The order of the low levels of Li₂He₂⁸⁺ (line with spacings R, 2R and R, R = 1 bohr)

Two electrons move in the continuum around fixed nuclei: He(1), Li(1), Li(2) and He(2) lie on a line in that order, with spacings R, 2R and R, where R = 1. In atomic units Ĥ = h₁ + h₂ + 1/r₁₂, with h = −∇²/2 − 2/r_He(1) − 3/r_Li(1) − 3/r_Li(2) − 2/r_He(2). Energies omit the nuclear repulsion, 2·6/1 + 9/2 + 2·6/3 + 4/4 = 21.5. The point group is D∞h, of whose rotations about the z axis only multiples of 45° are used to sort the states. Levels are numbered 1¹Σg⁺, 2¹Σg⁺, … in each sector. How much of their order can be proved?

Bounds are rounded outwards (lower ones down, upper ones up). Gaps come from the printed numbers.

The states of h below −2.54 are counted by the eigenvalues above 1 of its Birman–Schwinger kernel. Expanding that in 2024 Sturmians, with a bound on the rest, shows that eigenvalue number 24 is at most 0.986, so there are only 23: 5×σg + 4×σu + 3×πu + 2×πg + δg + δu. Gaussian orbitals |i⟩ approximate those, and 2×σg + 2×σu + πg + 2×πu more allow for correlation. Bounds on their residuals prove h ≥ Σ eᵢ|i⟩⟨i| − 2.54(1 − P), where P projects on all 33. These are the main ones used below, with their radius about the centre of charge, their mean inverse distance from each kind of centre (which shows where they sit) and their e:

orbital | √⟨r²⟩ | ⟨1/r_He(1)⟩ | ⟨1/r_Li(1)⟩ | e
1σg | 1.21 | 0.72 | 1.70 | −8.782
1σu | 1.24 | 0.74 | 1.73 | −8.677
2σg | 1.82 | 1.13 | 0.79 | −5.921
2σu | 1.98 | 1.23 | 0.84 | −5.685
1πu | 1.5 | 0.52 | 0.75 | −4.648
3σg | 1.5 | 0.59 | 0.96 | −4.549
1πg | 1.8 | 0.58 | 0.73 | −4.232

Without repulsion a configuration has its bare energy, the sum of its e. A state with an electron outside P is only known to lie above −8.782 − 2.54 = −11.322, a ceiling on every bound from these orbitals. Bazley's projection restores part of the repulsion: by Cauchy–Schwarz, 1/r₁₂ is at least the operator that is (Q r₁₂ Q)⁻¹ on a set Q of configurations and 0 elsewhere, so that replacement lowers every level. Here Q holds all 1089 products, and the true Ĥ in the same space gives upper bounds (35 s). Each gap is relative to the level's distance below the one-electron ion at −8.777.

level | leading configuration (uncertified) | its bare energy | lower | upper | gap
1¹Σg⁺ | (1σg)² 58% | −8.782 − 8.782 = −17.564 | −17.003 | −16.991 | 0.15%
1³Σu⁺ | 1σg 1σu over 99% | −8.782 − 8.677 = −17.459 | −16.994 | −16.982 | 0.15%
1¹Σu⁺ | 1σg 1σu 97% | −8.782 − 8.677 = −17.459 | −15.905 | −15.744 | 2.3%
2¹Σg⁺ | (1σu)² 56% | −8.677 − 8.677 = −17.354 | −15.892 | −15.732 | 2.3%
1³Σg⁺ | 1σg 2σg 75% | −8.782 − 5.921 = −14.703 | −14.210 | −14.198 | 0.22%
3¹Σg⁺ | 1σg 2σg 68% | −8.782 − 5.921 = −14.703 | −14.162 | −14.144 | 0.34%
2¹Σu⁺ | 1σu 2σg 57% | −8.677 − 5.921 = −14.598 | −14.160 | −14.146 | 0.26%
2³Σu⁺ | 1σu 2σg 59% | −8.677 − 5.921 = −14.598 | −14.140 | −14.127 | 0.24%
3³Σu⁺ | 1σg 2σu 59% | −8.782 − 5.685 = −14.467 | −13.679 | −13.630 | 1.0%
2³Σg⁺ | 1σu 2σu 75% | −8.677 − 5.685 = −14.362 | −13.634 | −13.585 | 1.0%
3¹Σu⁺ | 1σg 2σu 53% | −8.782 − 5.685 = −14.467 | −13.449 | −13.305 | 3.2%
4¹Σg⁺ | 1σu 2σu 63% | −8.677 − 5.685 = −14.362 | −13.418 | −13.279 | 3.1%
1³Πu | 1σg 1πu 88% | −8.782 − 4.648 = −13.430 | −12.862 | −12.851 | 0.27%
1¹Πu | 1σg 1πu 83% | −8.782 − 4.648 = −13.430 | −12.830 | −12.814 | 0.40%
1¹Πg | 1σu 1πu 73% | −8.677 − 4.648 = −13.325 | −12.783 | −12.772 | 0.28%
1³Πg | 1σu 1πu 79% | −8.677 − 4.648 = −13.325 | −12.778 | −12.768 | 0.25%
3³Σg⁺ | 1σg 3σg 97% | −8.782 − 4.549 = −13.331 | −12.686 | −12.662 | 0.62%
4³Σu⁺ | 1σu 3σg 96% | −8.677 − 4.549 = −13.226 | −12.594 | −12.570 | 0.63%
5¹Σg⁺ | 1σg 3σg 87% | −8.782 − 4.549 = −13.331 | −12.577 | −12.496 | 2.2%
4¹Σu⁺ | 1σu 3σg 87% | −8.677 − 4.549 = −13.226 | −12.486 | −12.411 | 2.1%
2³Πg | 1σg 1πg 77% | −8.782 − 4.232 = −13.014 | −12.323 | −12.294 | 0.82%

The same calculation puts every other level at −12.251 or above, so exactly 9·1 + 2·2 + 7·3 + 3·6 = 52 states lie lower, counting each level's spin and spatial degeneracy. The proved order is {1¹Σg⁺, 1³Σu⁺} < {1¹Σu⁺, 2¹Σg⁺} < 1³Σg⁺ < {3¹Σg⁺, 2¹Σu⁺} < 2³Σu⁺ < {3³Σu⁺, 2³Σg⁺} < {3¹Σu⁺, 4¹Σg⁺} < 1³Πu < 1¹Πu < {1¹Πg, 1³Πg} < 3³Σg⁺ < {4³Σu⁺, 5¹Σg⁺} < 4¹Σu⁺ < 2³Πg, with overlapping enclosures in braces. Repulsion puts 2³Σg⁺ below 3¹Σu⁺, although 1σu 2σu starts 0.105 above 1σg 2σu.

Separate Temple–Lehmann bounds with correlated Gaussians narrow 1¹Σg⁺ to [−16.9914595, −16.9914146], 1³Σu⁺ to [−16.9827334, −16.9827220], 1¹Σu⁺ to [−15.7568694, −15.7568018] and 2¹Σg⁺ to [−15.74526, −15.74498]. That sharpens the order to 1¹Σg⁺ < 1³Σu⁺ < 1¹Σu⁺ < 2¹Σg⁺ < 1³Σg⁺ < {3¹Σg⁺, 2¹Σu⁺} < 2³Σu⁺ < {3³Σu⁺, 2³Σg⁺} < {3¹Σu⁺, 4¹Σg⁺} < 1³Πu < 1¹Πu < {1¹Πg, 1³Πg} < 3³Σg⁺ < {4³Σu⁺, 5¹Σg⁺} < 4¹Σu⁺ < 2³Πg.

Where one configuration makes up at least half of both a triplet and a singlet of the same symmetry, the best of these enclosures test Hund's rule. The means are those of the pure configuration in each spin:

configuration | levels | ⟨r₁₂⟩ | ⟨1/r₁₂⟩ | singlet − triplet | lower level
1σg 1σu | 1³Σu⁺, 1¹Σu⁺ | 2.25, 0.738 | 0.471, 1.84 | [1.2258526, 1.2259316] | triplet
1σg 2σg | 1³Σg⁺, 3¹Σg⁺ | 1.98, 1.87 | 0.656, 0.853 | [0.036, 0.066] | triplet
1σu 2σg | 2³Σu⁺, 2¹Σu⁺ | 2.01, 1.86 | 0.677, 0.840 | [−0.033, −0.006] | singlet
1σg 2σu | 3³Σu⁺, 3¹Σu⁺ | 2.10, 2.01 | 0.644, 0.841 | [0.181, 0.374] | triplet
1σu 2σu | 2³Σg⁺, 4¹Σg⁺ | 2.11, 2.00 | 0.639, 0.869 | [0.167, 0.355] | triplet
1σg 1πu | 1³Πu, 1¹Πu | 1.84, 1.74 | 0.662, 0.765 | [0.021, 0.048] | triplet
1σu 1πu | 1³Πg, 1¹Πg | 1.82, 1.79 | 0.669, 0.748 | [−0.015, 0.006] | undecided
1σg 3σg | 3³Σg⁺, 5¹Σg⁺ | 1.78, 1.75 | 0.685, 0.866 | [0.085, 0.190] | triplet
1σu 3σg | 4³Σu⁺, 4¹Σu⁺ | 1.81, 1.76 | 0.673, 0.862 | [0.084, 0.183] | triplet